Ising wheel of seven spins with a mode that reaches one spin

With Pauli matrices X, Y, Z, and no cut-off on the quanta, whose energy is the unit,
H = h + a†a + gV(a + a†), g = 0.8,
h = 0.25(X₁ + X₂ + X₃ + X₄ + X₅ + X₆ + X₇) − 0.25(Z₁Z₂ + Z₁Z₃ + Z₁Z₄ + Z₁Z₅ + Z₁Z₆ + Z₁Z₇ + Z₂Z₃ + Z₂Z₇ + Z₃Z₄ + Z₄Z₅ + Z₅Z₆ + Z₆Z₇),
V = X₄.
Enclose the lowest energy E.

Bounds are rounded outwards (lower ones down, upper ones up). Gaps come from the printed numbers.

h has the lowest level −3.273. With |A|² = A†A, dropping |a + gV|² leaves h − 0.64V² ≥ −3.914, where
V² = 1.
The bound ignores the commutators
C = [h, V] = −0.5i(Z₁Y₄ + Z₃Y₄ + Y₄Z₅),
D = [V, C] = Z₁Z₄ + Z₃Z₄ + Z₄Z₅,
C†C = 0.75 + 0.5(Z₁Z₃ + Z₁Z₅ + Z₃Z₅).

Eigenstates have ⟨[H, Va]⟩ = ⟨(C − V)a − gV²⟩ = 0. Adding cg times this and its adjoint turns the square into |a + g(1 − c)V − gcC|², and leaves h − g²[(1 + c²)V² − c(1 − c)D + c²C†C]. Its lowest level, a lower bound on E for any c, is at least −3.781 at c = 0.1, −3.745 at 0.15, −3.728 at 0.2, −3.731 at 0.25 and −3.752 at 0.3 (near the best of eleven values tried, 90 ms in all). For c = 0.2 the operator is
h − 0.6656V² + 0.1024D − 0.0256C†C = −0.6848 + 0.25(X₁ + X₂ + X₃ + X₄ + X₅ + X₆ + X₇) − 0.25(Z₁Z₂ + Z₁Z₆ + Z₁Z₇ + Z₂Z₃ + Z₂Z₇ + Z₅Z₆ + Z₆Z₇) − 0.2628(Z₁Z₃ + Z₁Z₅) − 0.1476(Z₁Z₄ + Z₃Z₄ + Z₄Z₅) − 0.0128Z₃Z₅.

The adiabatic bound works with the coordinate q = (a + a†)/2 instead. The zero-point energy of an oscillator of frequency κ gives a†a ≥ (1 − κ²)q² − (1 − κ)/2, and what is left can be minimized at each q. The lowest level of h + 1.6qV is concave in q, so it lies above its chords, and its slope is at most 1.6 in size. At q = −1, −0.8, …, 1 it is at least −4.052, −3.777, −3.528, −3.332, −3.233, −3.274, −3.434, −3.664, −3.929, −4.214, −4.509. With κ = 0.35 the worst piece is −3.034 − 1.475q + 0.8775q² − 0.325, at q ≈ 0.840, so E ≥ −3.979. A finer and wider grid gives −3.978 at κ = 0.35, and a coherent state at q = 0.7 gives E ≤ −3.579.

Ritz gives −3.541 with 1 quantum, −3.618 with 2 and −3.64536 with 4. From below, E ≥ x if every 128×128 pivot Fₙ = h + n − x − (n + 1)g²VFₙ₊₁⁻¹V is positive, where a completed square shows Fₙ ≥ n/2 for large n. With that and Ritz at 16 quanta, E is in [−3.6462020, −3.6462019] (0.4 s). Relative to the shift from h's level (≈ 0.373) the gaps are 72% (square), 22% (commutator) and 89% (adiabatic).

uncertified means | h | D | C†C
lowest level at c = 0 | −3.27 | 2.70 | 2.12
at c = 0.2 | −3.26 | 2.42 | 2.08
Ritz state, with ⟨a†a⟩ ≈ 0.38 | −3.12 | 1.70 | 2.07

As g varies, with the lower bounds on the left:
g | square | commutator (c) | adiabatic (κ) | E | coherent state
0.2 | −3.314 | −3.301 (0.25) | −3.367 (0.88) | [−3.293, −3.292] | −3.278
0.4 | −3.434 | −3.385 (0.25) | −3.510 (0.7) | [−3.353, −3.352] | −3.301
0.6 | −3.634 | −3.526 (0.25) | −3.710 (0.5) | [−3.464, −3.463] | −3.383
0.8 | −3.914 | −3.728 (0.2) | −3.978 (0.35) | [−3.647, −3.646] | −3.579
1.2 | −4.714 | −4.378 (0.15) | −4.756 (0.15) | [−4.317, −4.316] | −4.298
1.6 | −5.834 | −5.423 (0.1) | −5.862 (0.1) | [−5.391, −5.390] | −5.385